One electron on the bare nuclei of C₂H₅PS (SMILES P/C=C/S)

The 9 nuclei of C₂H₅PS are fixed by this idealized Z-matrix, in bohr and degrees:
P1
C2 P1 3.5
C3 C2 2.55 P1 120
S4 C3 3.25 C2 121 P1 180
H5 P1 2.7 C2 99 C3 60
H6 P1 2.7 C2 98 C3 155
H7 C2 2.05 P1 120 H5 −125
H8 C3 2.05 C2 121 P1 0
H9 S4 2.55 C3 99 C2 180
One nonrelativistic electron in ℝ³ has H = −½Δ − Σ Zᵢ/rᵢ in atomic units. We enclose the deepest levels of this ion, C₂H₅PS⁴⁷⁺.

Bounds are rounded outwards (lower ones down, upper ones up). Percentages come from the printed numbers.

Near a nucleus Z, the other 8 attract by Φ + U₁ + U₂ + …, where the multipole Uₗ has the angular mean square (Mₗrˡ)²/(2l+1), so M₁ is the field. Its 1s level should be near e = −Z²/2 − Φ. Distances are shown rounded, but all sums use them unrounded.
P1: Φ = 6/3.5 + 6/5.26 + 16/8.34 + 2×1/2.7 + 1/4.86 + 1/5.51 + 1/9.65 ≈ 6.005, so e ≈ −118.505. The fields, 0.49 from C2, 0.23 from S4, 0.22 from C3, 0.14 from H5 and 4 more, combine to M₁ = 0.961; M₂ = 0.165 and M₃ = 0.062.
S4: Φ = 15/8.34 + 6/5.06 + 6/3.25 + 1/8.81 + 1/9.69 + 1/5.34 + 1/4.58 + 1/2.55 ≈ 5.845, so e ≈ −133.845. The fields, 0.57 from C3, 0.23 from C2, 0.22 from P1, 0.15 from H9 and 4 more, combine to M₁ = 1.05; M₂ = 0.232 and M₃ = 0.072.

Cutting space into disjoint balls and their exterior, with Neumann conditions, lowers every level. For a nucleus alone in a ball of radius d, the slopes of hydrogen's regular s and p solutions at Zd give floors, in units of Z²: S (d = 1) has its first two levels above −0.501×256 and −0.126×256; P (d = 1) has its first two levels above −0.501×225 and −0.126×225; C (d = 0.7) has no level under −0.522×36; H (d = 0.6) has no level under −2.557. In S4's ball the others attract by at most Σ Z/(distance − 1) ≈ 15/7.34 + 6/4.06 + 6/2.25 + 1/7.81 + 1/8.69 + 1/4.34 + 1/3.58 + 1/1.55, which rounds up to 7.6. The exterior's potential is harmonic, so it is lowest on some ball's surface. For each ball, here are that attraction, the floors under its first two levels, and the floor under the potential on its surface.
ball | others | first | second | surface
P1 | 7.8 | −120.6 | −36.2 | −22.8
C2 | 14.0 | −32.8 | – | −22.6
C3 | 14.5 | −33.3 | – | −23.1
S4 | 7.6 | −135.9 | −39.9 | −23.6
H8 (the worst H) | 13.8 | −16.4 | – | −15.5
So at most 2 levels lie under ρ = −39.9, set by S4's second level, and the ground energy is at least −135.9, against −1152 for the united atom. The balls tried give no ρ a full hartree above the 1s levels of C, so those aren't enclosed.

With that count, Temple's lower bound lies about σ²/(−39.9 − e) under the energy of a trial function with variance σ². A plain 1s has σ² ≈ M₁²/Z² + 9M₂²/2Z⁴ + 45M₃²/Z⁶. The factor 1 + Σ Uₗ(1/(lZ²) + r/((l+1)Z)), over l ≤ L, cancels those multipoles and gains about 9M₁²/4Z⁴ + 15M₂²/2Z⁶ + 525M₃²/8Z⁸.
P1: σ² ≈ 0.961²/225 + 0.165²/11250 + 0.062²/253125 ≈ 0.0041, and with every remainder bounded it is at most 0.0042, costing 0.0042/78.6 = 5.3×10⁻⁵. Polarizing gains 4.1×10⁻⁵ + 1.8×10⁻⁸ + 9.8×10⁻¹¹, and leaves σ² ≤ 2.7×10⁻⁶, 2.9×10⁻⁸, 1.3×10⁻⁸ for L = 1, 2, 3.
S4: σ² ≈ 1.05²/256 + 0.232²/14564 + 0.072²/372827 ≈ 0.0043, and with every remainder bounded it is at most 0.0044, costing 0.0044/93.9 = 4.7×10⁻⁵. Polarizing gains 3.8×10⁻⁵ + 2.4×10⁻⁸ + 7.9×10⁻¹¹, and leaves σ² ≤ 4.0×10⁻⁶, 2.6×10⁻⁸, 1.1×10⁻⁸ for L = 1, 2, 3.

Lehmann's method treats the 2 functions together: if (H−λ)(H−ρ) is negative on the span of m of them, m levels lie between λ and ρ. Terms between sites are bounded by Cauchy–Schwarz. This and Ritz's upper bounds take 0.2 s of interval arithmetic. The table has each level's enclosure without polarization, its widths before rounding as L grows, and the best enclosure.
level | near | L=0 | widths at L=1, 2, 3 | best | width/Φ
1 | S4 | [−133.845237, −133.845190] | 4×10⁻⁸, 3×10⁻¹⁰, 1×10⁻¹⁰ | [−133.845228790, −133.845228789] | 2×10⁻⁸%
2 | P1 | [−118.505448, −118.505395] | 3×10⁻⁸, 4×10⁻¹⁰, 1×10⁻¹⁰ | [−118.505436361, −118.505436360] | 2×10⁻⁸%

To more digits P1's e is in [−118.5053953, −118.5053952], so level 2 lies between 4.10×10⁻⁵ and 4.12×10⁻⁵ below it. The balls' −135.9 was 1.5% too low.